12 repelling beads joined by 18 springs

Classical beads a to l move in three dimensions. Each of the springs ab, ah, ai, al, bc, bd, bk, cd, de, dj, ef, eg, el, fg, gh, gk, hi, hj has the energy r²/2, and each of the 66 pairs of beads adds 1/r, r being their distance. Springs can cross. Enclose the lowest energy E₀.

Bounds are rounded outwards (lower ones down, upper ones up), the best c down, and energies in other dimensions up. Unless stated otherwise, gaps come from the printed bounds.

For any w > 0, 1/r ≥ m(w) − wr²/2 with m = (3/2)w^(1/3), and equality at w = 1/r³. Giving each pair a weight w leaves Σ m(w) plus a quadratic form in the positions, with the matrix Ω = L − L(w), where L is the springs' graph Laplacian and L(w) that of the weights. So Ω ⪰ 0 proves E₀ ≥ Σ m(w).

Equal weights. The degrees are 4, 4, 2, 4, 4, 2, 4, 4, 2, 2, 2, 2, and det(λ − L) = λ(λ − 1)²(λ − 2)(λ − 4)(λ − 6)(λ³ − 11λ² + 36λ − 33)². Its lowest nonzero root, 1, must cover the eigenvalue 12w of L(w), so w = 0.08333 (rounded down) and E₀ ≥ 43.24.

Paths. There are 18, 33, 15 pairs at graph distances D = 1, 2, 3. Try w = c/D³. By Cauchy–Schwarz a pair's r² is at most D times the sum of r² along a shortest path, so it loads each spring there by c/D², shared equally among such paths. The loads, divided by c, are
ab de gh: 1 + 6/4 + (7/2)/9 = 2.8889
al bk dj el gk hj: 1 + 4/4 + (5/2)/9 = 2.2778
ah bd eg: 1 + 4/4 + (3/2)/9 = 2.1667
ai bc cd ef fg hi: 1 + 2/4 + (5/2)/9 = 1.7778
Loads up to 1 keep Ω ⪰ 0, so c ≈ 0.3462. The unrounded c gives m ≈ 1.0532, 0.5266, 0.3511 and E₀ ≥ 41.60. Testing Ω directly allows c = 0.5231, for 47.74.

Free weights. E is convex in the Gram matrix of the beads, so its minimum in 11 dimensions is easy to find, and its unrounded distances give the best w, here rounded down.
pairs | D | r | w | m | r in 3D
ab de gh | 1 | 1.647 | 0.223 | 0.9096 | 1.75–1.99
ah bd eg | 1 | 1.198 | 0.581 | 1.2517 | 0.98–1.28
ai bc cd ef fg hi | 1 | 1.228 | 0.539 | 1.2207 | 1.15–1.27
al bk dj el gk hj | 1 | 1.403 | 0.362 | 1.0690 | 1.29–1.46
ac bi ce df fh gi | 2 | 2.641 | 0.0542 | 0.5677 | 2.61–2.93
ad ag be bh dg eh | 2 | 2.031 | 0.119 | 0.7378 | 1.83–2.22
ae bg dh | 2 | 2.025 | 0.12 | 0.7399 | 1.70–2.13
aj bj dk ek gl hl | 2 | 2.061 | 0.114 | 0.7273 | 1.60–2.25
ak bl dl ej gj hk | 2 | 2.265 | 0.086 | 0.6621 | 2.25–2.65
cj ck fk fl ij il | 2 | 2.339 | 0.0781 | 0.6412 | 2.10–2.35
af bf cg ch di ei | 3 | 2.931 | 0.0396 | 0.5113 | 2.58–2.96
cf ci fi | 3 | 3.599 | 0.0214 | 0.4164 | 3.48–3.93
cl fj ik | 3 | 3.039 | 0.0356 | 0.4934 | 3.36–3.62
jk jl kl | 3 | 2.688 | 0.0515 | 0.5581 | 2.69–3.21
Ω has the diagonal 1.643, 1.643, 0.5, 1.643, 1.643, 0.5, 1.643, 1.643, 0.5, 0.581, 0.581, 0.581, and exact elimination finds only the positive pivots 1.64, 1.28, 0.349, 0.540, 1.01, 0.339, 0.249, 0.09, 0.005, 0.001, 0.001. So E₀ ≥ 49.92. Weights of 14 digits (0.01 s) give 49.95, and with the best of 150 descents in 3D,
49.95 ≤ E₀ ≤ 50.66.

Relative to the upper bound, the gap is 15% with equal weights, 18% with paths, 5.8% with the best c and 1.4% with free weights. The relaxed optimum spans 4 dimensions (numerically), with Σx² = 10.4, 10.4, 3.82, 3.82 along its principal axes. The trial has Σx² = 12.7, 11.6, 5.26. Of the gap, from unrounded values, 23.3% is the quadratic form Ω, and the tangents lose 76.7%, led by the rows of ah (14.7%), aj (14.6%) and ak (9.5%). The best energies found in 1D (69.25) and in 2D (51.92) obey the same bound.